Lower bounds from spin-reflection positivity for 2,6-naphthoquinodimethane in the Pariser–Parr–Pople model

The molecule is C₁₂H₁₀, with the SMILES C=C1C=CC2=CC(=C)C=CC2=C1. Its 12 carbons, numbered in that order, have one π orbital each, and the 13 bonds are 1–2–…–8, 9–10–11–12, 2–12, 5–11 and 7–9. The Hamiltonian is H = −t Σ hᵢⱼ + U Σ nᵢ↑nᵢ↓ + Σ Vᵢⱼ(nᵢ − 1)(nⱼ − 1), where hᵢⱼ = Σσ (c†ᵢσ cⱼσ + h.c.) hops along a bond. Here t = 2.4 eV and U = 11.26 eV. The geometry is idealized as flat, with bonds of 1.4 Å, regular rings and radial bonds from the rings. The last sum has each pair of atoms once. At r Å apart, Vᵢⱼ is Ohno's form U/√(1 + (Ur/14.4)²) rounded to 0.01 eV, which at the shortest distances gives 7.59 eV at 1.40 Å, 5.25 eV at 2.425 Å and 4.68 eV at 2.80 Å.

E(M) is the lowest energy of this finite lattice model with 12 π electrons and Sᶻ = M, that is, with total spin at least M. We certify these energies and the spin gap.

Bounds are rounded outwards (lower ones down, upper ones up), unless marked ≈. Differences and percentages come from the printed numbers, and errors marked < are rounded up.

Atoms 1, 3, 5, 7, 10 and 12 form one sublattice, against six in the other, and we start from half the difference, M = 0. Exchange particles and holes for the down spins, with a sign on one sublattice. A state becomes a 924×924 matrix W, indexed by the occupations a of six up electrons and b of six down holes. H acts as L(W) = TW + WT + D∘W, where T is the spinless hopping, ∘ multiplies entries, and D(a, b) = ½Σᵢⱼ Vᵢⱼ(aᵢ − bᵢ)(aⱼ − bⱼ) with Vᵢᵢ = 11.26 eV. Moving one electron from atom 1 to 2 costs D = 11.26 − 7.59 = 3.67 eV. The matrix V has no eigenvalue below 1.62 eV, so the cross term −a·Vb is minus a Gram matrix.

Replacing a Hermitian W by |W| can't raise that term and changes no other, so some lowest state has W₀ ⪰ 0 (Lieb). If W ≻ 0 and L(W) ⪰ eW, then E(0) tr(W₀W) = tr(W₀L(W)) ≥ e tr(W₀W). This matrix form of Barta's bound needs only 924×924 factorizations for 853,776 amplitudes. The Hückel levels are ±5.659, ±4.446, ±3.189, ±3.146, ±1.679 and ±0.451 eV. W = 1 has L(W) = 2T, so the lowest six give e ≈ 2×(−18.570) = −37.140 eV. The best determinant found gives −25.12068 eV and a converged Lanczos vector −26.64925 eV. Errors below are measured from the latter, as shares of the correlation energy between the two, 1.52857 eV.

The matrix exp(−βT) is a projected spin-density-wave state, and multiplying its entries by exp(−gD), a Jastrow factor, keeps it positive (β and g are in 1/eV). With tr W² = 1 and δ = 10⁻⁷ added to the diagonal, the largest e and the Rayleigh quotient bracket E(0) (a dash is below −100):

β | g = 0 | g = 0.02 | g = 0.05 | g = 0.07 | g = 0.1
0.3 | [−39, −24.3] | [−29.5, −24.0] | [−28.8, −23.3] | [−29.0, −22.7] | [−29.6, −21.7]
0.5 | [–, −25.5] | [−75, −25.81] | [−30.3, −25.90] | [−27.7, −25.76] | [−28.5, −25.2]
0.7 | [–, −25.3] | [–, −25.89] | [−43, −26.33] | [−30.1, −26.39] | [−28.7, −26.20]
1.5 | [–, −24.5] | [–, −25.3] | [−76, −26.09] | [−59, −26.36] | [−46, −26.45]
3 | [–, −23.8] | [–, −24.7] | [–, −25.68] | [–, −26.02] | [−92, −26.21]
10 | [–, −23.5] | [–, −24.5] | [–, −25.4] | [–, −25.86] | [–, −26.09]

The best lower bound here, at β = 0.5 and g = 0.07, errs by 69%, and the best upper bound, at β = 1.5 and g = 0.1, by 13%. The latter state's own lower bound is worse than that of W = 1. Lanczos vectors grown from W = 1 needn't be positive, so δ is tuned for their lower bounds.

steps | least eigenvalue of W | δ | E(0) ≥ | error | E(0) ≤ | error
4 | −0.04 | 0.1 | −32.01 | 351% | −21.029 | 368%
8 | −0.01 | 0.1 | −28.29 | 107% | −26.078 | 37%
12 | −0.004 | 0.1 | −29.53 | 188% | −26.603 | 3.0%
16 | −5×10⁻⁴ | 0.003 | −27.61 | 63% | −26.6462 | 0.20%
24 | −7×10⁻⁵ | 3×10⁻⁴ | −26.79 | 9.2% | −26.64921 | 0.0026%
32 | −10⁻⁵ | 10⁻⁴ | −26.666 | 1.1% | −26.64925 | <0.0007%

After 91 Lanczos steps, W's eigenvalues begin 0.814, 0.465, 0.156, 0.121 and 0.105. With δ = 10⁻⁷ it proves −26.64928 ≤ E(0) ≤ −26.64925 eV, in 6.7 s. Other sectors go the same way.

M | size of W | free electrons | E(M) ≥ | E(M) ≤ | E(M) − E(M − 1)
0 | 924 | −37.140 | −26.6493 | −26.6492 | –
1 | 792 | −36.238 | −26.2448 | −26.2447 | [0.4044, 0.4046]
2 | 495 | −32.880 | −23.6363 | −23.6362 | [2.6084, 2.6086]
3 | 220 | −26.588 | −19.0824 | −19.0823 | [4.5538, 4.5540]
4 | 66 | −20.210 | −13.7751 | −13.7750 | [5.3072, 5.3074]
5 | 12 | −11.318 | −7.5065 | −7.5064 | [6.2685, 6.2687]
6 | 1 | 0.000 | 0.0000 | 0.0000 | [7.5064, 7.5065]

So the ground state is a singlet, and the lowest state of higher spin is 0.4044 to 0.4046 eV above it, against 0.902 eV for free electrons.